Sharing out the kinetic energy in HeH₇⁸⁺ as an octagon

Nuclei 1–8, of charges 1, 2, 1, 1, 1, 1, 1, 1, are fixed in order around a regular octagon of side 0.6 about the origin of the xy plane, with 1 on the x axis. An electron in ℝ³, at distances r₁, …, r₈ from them, has H = −½Δ − 1/r₁ − 2/r₂ − 1/r₃ − … − 1/r₈ in atomic units. How well do fragments of fewer than 8 nuclei bound its ground energy E from below?

Bounds are rounded outwards (lower ones down, upper ones up). Gaps, and the percentages of them closed, come from the printed bounds.

The point group C₂v makes the sites within {1,3}, {4,8} and {5,7} equivalent. The distances are
site | to 1 | to 2 | to 3 | to 4 | to 5 | to 6 | to 7 | to 8
1 | 0 | 0.6 | 1.11 | 1.45 | 1.57 | 1.45 | 1.11 | 0.6
2 | 0.6 | 0 | 0.6 | 1.11 | 1.45 | 1.57 | 1.45 | 1.11
4 | 1.45 | 1.11 | 0.6 | 0 | 0.6 | 1.11 | 1.45 | 1.57
5 | 1.57 | 1.45 | 1.11 | 0.6 | 0 | 0.6 | 1.11 | 1.45
6 | 1.45 | 1.57 | 1.45 | 1.11 | 0.6 | 0 | 0.6 | 1.11

If H is an average of Hamiltonians with charges on fewer sites, E is at least the average of their ground energies, since H's ground state is a trial state for each of these fragments. If each fragment's weight is shared among its images under C₂v, it's enough to match the total charges 2 on {1,3}, 2 on {2}, 2 on {4,8}, 2 on {5,7} and 1 on {6}. Single atoms do best with charge 9 each and the weights 2/9, 2/9, 2/9, 2/9 and 1/9, which gives E ≥ −40.5. For more sites, a search with linear programs picks weights, and charges in steps of 0.5. Beyond pairs it skips some sets of sites, favouring the most spread out. Pairs are certified in spheroidal coordinates, larger fragments by Birman–Schwinger.

With nearest-neighbour pairs:
−½Δ − 4/r₁ − 5/r₂ (sites 0.6 apart) ≥ −19.94, weight 2/5
−½Δ − 4/r₁ − 5/r₈ (sites 0.6 apart) ≥ −19.94, weight 1/10
−½Δ − 5/r₄ − 4/r₅ (sites 0.6 apart) ≥ −19.94, weight 3/10
−½Δ − 4/r₅ − 5/r₆ (sites 0.6 apart) ≥ −19.94, weight 1/5
The charges add up: (2/5)(4) + (1/10)(4) = 2 on {1,3}; (2/5)(5) = 2 on {2}; (1/10)(5) + (3/10)(5) = 2 on {4,8}; (3/10)(4) + (1/5)(4) = 2 on {5,7}; (1/5)(5) = 1 on {6}. So E ≥ −(2/5)(19.94) − (1/10)(19.94) − (3/10)(19.94) − (1/5)(19.94) ≥ −19.94.

With all pairs:
−½Δ − 4.5/r₁ − 4.5/r₄ (sites 1.45 apart) ≥ −13.40, weight 2/9
−½Δ − 4.5/r₁ − 4.5/r₅ (sites 1.57 apart) ≥ −13.11, weight 2/9
−½Δ − 4.5/r₂ − 4.5/r₅ (sites 1.45 apart) ≥ −13.40, weight 2/9
−½Δ − 4.5/r₂ − 4.5/r₆ (sites 1.57 apart) ≥ −13.11, weight 2/9
−½Δ − 4.5/r₄ − 4.5/r₈ (sites 1.57 apart) ≥ −13.11, weight 1/9
The charges add up: (2/9)(4.5) + (2/9)(4.5) = 2 on {1,3}; (2/9)(4.5) + (2/9)(4.5) = 2 on {2}; (2/9)(4.5) + (1/9)(9) = 2 on {4,8}; (2/9)(4.5) + (2/9)(4.5) = 2 on {5,7}; (2/9)(4.5) = 1 on {6}. So E ≥ −(2/9)(13.40) − (2/9)(13.11) − (2/9)(13.40) − (2/9)(13.11) − (1/9)(13.11) ≥ −13.24.

With triples:
−½Δ − 3/r₁ − 3/r₃ − 3/r₆ (sites 1.11, 1.45, 1.45 apart) ≥ −10.08, weight 1/3
−½Δ − 3/r₂ − 3/r₄ − 3/r₇ (sites 1.11, 1.45, 1.45 apart) ≥ −10.08, weight 2/3
The charges add up: (1/3)(6) = 2 on {1,3}; (2/3)(3) = 2 on {2}; (2/3)(3) = 2 on {4,8}; (2/3)(3) = 2 on {5,7}; (1/3)(3) = 1 on {6}. So E ≥ −(1/3)(10.08) − (2/3)(10.08) ≥ −10.08.

With quadruples:
−½Δ − 2/r₁ − 2.5/r₂ − 2.5/r₄ − 2.5/r₆ (sites 0.6, 1.45, 1.45, 1.11, 1.57, 1.11 apart) ≥ −10.69, weight 1/10
−½Δ − 2/r₁ − 2.5/r₂ − 2.5/r₄ − 3/r₆ ≥ −11.14, weight 1/4
−½Δ − 2/r₁ − 2.5/r₂ − 3/r₅ − 2/r₇ (sites 0.6, 1.57, 1.11, 1.45, 1.45, 1.11 apart) ≥ −10.52, weight 3/20
−½Δ − 2.5/r₁ − 2.5/r₃ − 2/r₅ − 2/r₇ (sites 1.11, 1.57, 1.11, 1.11, 1.57, 1.11 apart) ≥ −9.40, weight 1/5
−½Δ − 2.5/r₂ − 1.5/r₄ − 1.5/r₅ − 2/r₈ (sites 1.11, 1.45, 1.11, 0.6, 1.57, 1.45 apart) ≥ −7.80, weight 9/40
−½Δ − 2.5/r₂ − 2/r₄ − 1.5/r₅ − 2.5/r₈ ≥ −9.02, weight 3/40
The charges add up: (1/10)(2) + (1/4)(2) + (3/20)(2) + (1/5)(5) = 2 on {1,3}; (1/10)(2.5) + (1/4)(2.5) + (3/20)(2.5) + (9/40)(2.5) + (3/40)(2.5) = 2 on {2}; (1/10)(2.5) + (1/4)(2.5) + (9/40)(3.5) + (3/40)(4.5) = 2 on {4,8}; (3/20)(5) + (1/5)(4) + (9/40)(1.5) + (3/40)(1.5) = 2 on {5,7}; (1/10)(2.5) + (1/4)(3) = 1 on {6}. So E ≥ −(1/10)(10.69) − (1/4)(11.14) − (3/20)(10.52) − (1/5)(9.40) − (9/40)(7.80) − (3/40)(9.02) ≥ −9.75.

All 8 nuclei together, with 11 Sturmian shells each, give −9.350 ≤ E ≤ −9.334 in 3.5 s. Gaps are measured from −9.334.
fragments | site sets tried | lower | gap/(−E) | previous gap closed | added time
atoms | 5 | −40.5 | 334% | – | –
nearest-neighbour pairs | 4 | −19.94 | 114% | 66% | 0.7 s
all pairs | 16 | −13.24 | 42% | 63% | 0.5 s
triples | 13 | −10.08 | 8.0% | 81% | 8.0 s
quadruples | 9 | −9.75 | 4.5% | 44% | 26 s

By weight, the chosen pairs are 1.52 apart, against 1.13 over all 28 pairs. Searching again without one pair and its equivalents takes −13.24 to −13.47 for {2,5}, −13.37 for {1,5}, −13.37 for {2,6}, −13.35 for {1,4} and −13.31 for {4,8}. The pair bound lets each fragment choose its own state, with these uncertified moments:
state | ⟨−½Δ⟩ | ⟨1/r⟩ at 1,3 | ⟨1/r⟩ at 2 | ⟨1/r⟩ at 4,8 | ⟨1/r⟩ at 5,7 | ⟨1/r⟩ at 6
{1,4}, charges 4.5, 4.5 | 9.47 | 2.54 | – | 2.54 | – | –
{1,5}, charges 4.5, 4.5 | 9.64 | 2.53 | – | – | 2.53 | –
{2,5}, charges 4.5, 4.5 | 9.47 | – | 2.54 | – | 2.54 | –
{2,6}, charges 4.5, 4.5 | 9.64 | – | 2.53 | – | – | 2.53
{4,8}, charges 4.5, 4.5 | 9.64 | – | – | 2.53 | – | –
all 8 | 2.6 | 1.51 | 1.92 | 1.14 | 0.954 | 0.900
On average they pay 9.56 of kinetic energy for 22.8 of attraction, where the real state pays 2.6 for 11.9.

The nuclei repel by at least 35.77, so the −19.94 from nearest-neighbour pairs, unlike the atoms' bound, puts this geometry above −2, the energy of He⁺ and 7 distant bare nuclei.